Temple and Schur bounds for Cu₅ as a 5-site fragment of the triangular lattice

All 5 sites are Cu²⁺ (s = 1/2). H = Σ J Sᵢ·Sⱼ over 5 bonds (model values, cm⁻¹):
J = 100 on 2–3, 4–5
J = 25 on 1–4
J = 20 on 3–4
J = 18 on 1–3
Bound E(S), the lowest energy of total spin S, and find the ground state's spin.

Bounds are rounded outwards (lower ones down, upper ones up), and the squared elements w and the terms of Schur's sum are rounded up. Errors and differences come from the printed numbers.

With S(…) summing spins, H is H₀ = 100 S₄·S₅ + 100 S₂·S₃ plus V = 18 S₁·S₃ + 25 S₁·S₄ + 20 S₃·S₄. If S(4,5), S(1,4,5) and S(2,3) have spins a, b and c, H₀ has Kambe's levels ε = 50 a(a+1) + 50 c(c+1) − 150. Piece by piece,
  9 S(1,3,4)² ≥ 9×(1/2)×(3/2) = 6.75
  2 S₄·S(1,3) ≥ −2×(1/2)×(1 + 1) = −2
  5 S₁·S₄ ≥ −5×(1/2)×(1/2 + 1) = −3.75
Pairs in several pieces get their full J: 18 + 5 + 2 = 25 on 1–4; 18 + 2 = 20 on 3–4. Subtract the squares' s(s+1) terms, 27×0.75 = 20.25. So V ≥ 6.75 − 2 − 3.75 − 20.25 = −19.25.

By Weyl, a sector's nth level is at least its nth ε − 19.25; ρ is this bound for n = 2. Its first Kambe state has ⟨H⟩ = η ≥ E, where each bond of V adds J × projection factors × the dot product of the groups it joins. V's squared elements w to other states follow from 6j symbols, and only nonzero ones are listed. Temple gives E ≥ η − Σw/(ρ − η) if η < ρ. The Schur complement gives E ≥ L if L < ρ and Σ w/(ε − 19.25 − L) ≤ η − L.

S = 1/2, 5 multiplets: (a, b, c) = (0, 1/2, 0) at ε = −150, (0, 1/2, 1) at −50, (1, 1/2, 0) at −50, (1, 1/2, 1) at 50, …
  η = −150 + 0 + 0 + 0 = −150, and ρ = −69.25.
  To (0, 1/2, 1) at −50: w = 18²×3/16 = 60.75
  To (1, 1/2, 0) at −50: w = 25²×3/16 < 117.19
  To (1, 1/2, 1) at 50: w = 20²×1/16 = 25
  To (1, 3/2, 1) at 50: w = 20²×1/8 = 50
  Temple: E ≥ −150 − 252.94/80.75 ≥ −153.14.
  Schur: L = −152.55 works, as 60.75/83.3 + 117.19/83.3 + 25/183.3 + 50/183.3 ≤ 0.7293 + 1.4069 + 0.1364 + 0.2728 = 2.5454 ≤ 2.55.

S = 3/2, 4 multiplets: (a, b, c) = (0, 1/2, 1) at ε = −50, (1, 3/2, 0) at −50, (1, 1/2, 1) at 50, (1, 3/2, 1) at 50.
  η = −50 + 18×(1/2)×(1/2) + 0 + 0 = −45.5. The lowest ε is degenerate, so Weyl's E ≥ −69.25 stands.

Diagonalization certifies −152.170 ≤ E(1/2) ≤ −152.169. Errors from that upper end, relative to η − E ≈ −150 + 152.169 = 2.169, with Schur and Ritz keeping the lowest Kambe states exactly:
  Weyl: ≥ −169.25 (788%)
  Temple: ≥ −153.14 (45%)
  1 state: ≥ −152.55 (18%), ≤ −150 (100%)
  3 states: ≥ −152.185 (0.74%), ≤ −151.86 (14%)
Second-order perturbation theory, −150 − 60.75/100 − 117.19/100 − 25/200 − 50/200 ≈ −152.154, is too high by 0.69% of η − E.

For other spins Weyl gives E(5/2) ≥ 30.75 from (1, 3/2, 1). So S = 1/2 is lowest, by between −69.25 + 152.169 = 82.919 and −45.5 + 152.17 = 106.67 cm⁻¹.